Freezing one spin at a time: a lower bound for a nine-site piece of the triangular lattice in the Hubbard model

The sites, with one orbital each, lie on a triangular grid:

 1   2   3
   4   5   6
     7   8   9

The 16 nearest-neighbour bonds are 1–2–3, 4–5–6, 7–8–9, 1–4, 2–4, 2–5, 3–5, 3–6, 4–7, 5–7, 5–8, 6–8 and 6–9. The Hamiltonian is H = −t Σ hᵢⱼ + U Σ nᵢ↑nᵢ↓, where hᵢⱼ = Σσ (c†ᵢσ cⱼσ + h.c.) hops along a bond. Here t = 1 and U = 4, so energies are in units of t.

We bound E₀, the lowest energy of this finite lattice model with 10 electrons, from below using only 9×9 matrices.

Bounds are rounded outwards (lower ones down, upper ones up, after a tiny safety margin that can shift even round values), unless marked “about”. Gaps and percentages come from the printed numbers.

The one-electron levels are −3.895, −2, −1, −0.397, 1 (twice), 1.292 and 2 (twice), so 10 free electrons leave an open shell, with two in the two orbitals at 1. Minimizing the one-body part and the interaction separately gives about −8.58. From above, the best determinant found, which breaks spin symmetry with |n↑ − n↓| up to 0.79, gives −2.615 and a Lanczos vector of spin 0 over 15,876 determinants gives E₀ ≤ −3.690, a correlation energy of 1.075.

Every multiplet has a state with five electrons of each spin. Write H = H↑ + H↓, where H↑ has the up spins' one-body terms and half of the interaction. The down electrons don't move in H↑ (a Falicov–Kimball model), so its minimum is found by freezing them on five sites, raising those by 2, and filling the lowest five levels. H↓ has the same minimum. There are 126 patterns, in 39 symmetry classes, and all were bounded in interval arithmetic in <0.01 s. These are the lowest eight and the highest two. A bond is cut if just one of its ends holds a frozen electron.

frozen on | equivalent patterns | bonds cut | moving electrons there | energy ≥
{2, 3, 4, 5, 6} | 4 | 7 | 1.51 | −2.5900
{2, 3, 5, 6, 7} | 2 | 8 | 1.57 | −2.5787
{2, 4, 5, 6, 7} | 4 | 9 | 1.54 | −2.5726
{1, 2, 4, 5, 6} | 4 | 8 | 1.51 | −2.5124
{1, 2, 4, 6, 8} | 2 | 10 | 1.53 | −2.4359
{2, 3, 4, 5, 7} | 2 | 6 | 1.56 | −2.3815
{2, 4, 5, 6, 8} | 1 | 10 | not unique | −2.3447
{1, 3, 5, 6, 8} | 4 | 9 | 1.50 | −2.3274
{1, 2, 6, 7, 9} | 2 | 11 | not unique | −1.5915
{1, 2, 3, 6, 9} | 2 | 7 | not unique | −1.5785

With {2, 3, 4, 5, 6} frozen, the filled levels are −2.747, −1.213, −0.309, 0.402 and 1.277, and the next is 2.326. Before rounding, the filled levels add up to the table's first energy, so E₀ ≥ 2×(−2.5900) = −5.1800. That closes 70% of the distance from −8.58 to the upper bound and leaves 139% of the correlation energy.

Nothing yet makes the frozen and the moving electrons share one density, as the two spins do at Sᶻ = 0 in any multiplet. Adding Σ wᵢ(nᵢ↑ − nᵢ↓) to H↑ and subtracting it from H↓ leaves H unchanged, and keeps the halves mirror images. A moving electron now pays wᵢ and a frozen one −wᵢ. The table gives mean densities per spin and site for the pattern above, each rounded on its own, and tuned values of w, with w₁ = 0.

equivalent sites | frozen | moving | trial state | w
1, 9 | 0 | 0.90 | 0.54 | 0
2, 4, 6, 8 | 3/4 | 0.42 | 0.54 | −0.14
3, 7 | 1/2 | 0.60 | 0.58 | −0.03
5 | 1 | 0.32 | 0.57 | −0.31

lowest patterns now | bonds cut | filled levels' sum ≥ | Σw over the pattern | energy ≥
{2, 3, 5, 6, 7} | 8 | −3.0009 | −0.65 | −2.3509
{1, 2, 4, 6, 8} | 10 | −2.9077 | −0.56 | −2.3477
{1, 3, 5, 7, 9} | 12 | −2.7084 | −0.37 | −2.3384
{1, 2, 3, 7, 9} | 10 | −2.5329 | −0.2 | −2.3329
{1, 3, 5, 6, 7} | 10 | −2.7948 | −0.51 | −2.2848
{1, 3, 4, 6, 7} | 10 | −2.5783 | −0.34 | −2.2383

So E₀ ≥ 2×(−2.3509) = −4.7018, and the gap shrinks by 32%, to 94% of the correlation energy. For other U and electron numbers N the same steps give:

U | N | a lowest pattern at w = 0 | bonds cut | E₀ ≥ | with tuned w | E₀ ≤ (determinant)
−4 | 10 | {1, 2, 6, 7, 9} | 11 | −27.606 | −27.243 | −25.695
0.5 | 10 | {2, 3, 5, 6, 7} | 8 | −11.516 | −11.367 | −11.248
2 | 10 | {2, 3, 5, 6, 7} | 8 | −8.566 | −8.182 | −7.294
8 | 10 | {2, 3, 4, 5, 6} | 7 | 0.142 | 0.885 | 3.241
16 | 10 | {2, 3, 4, 5, 6} | 7 | 9.059 | 9.799 | 11.892
4 | 4 | {3, 7} | 6 | −11.228 | −10.535 | −9.848
4 | 6 | {1, 5, 9} | 10 | −11.868 | −11.298 | −9.998
4 | 8 | {2, 4, 6, 8} | 12 | −9.966 | −9.523 | −7.662
4 | 12 | {1, 2, 3, 4, 5, 7} | 4 | 2.515 | 2.982 | 4.530
4 | 14 | {2, 3, 4, 5, 6, 7, 8} | 4 | 12.410 | 12.816 | 13.578
4 | 16 | {1, 2, 3, 4, 5, 6, 7, 8} | 2 | 23.999 | 23.999 | 24.001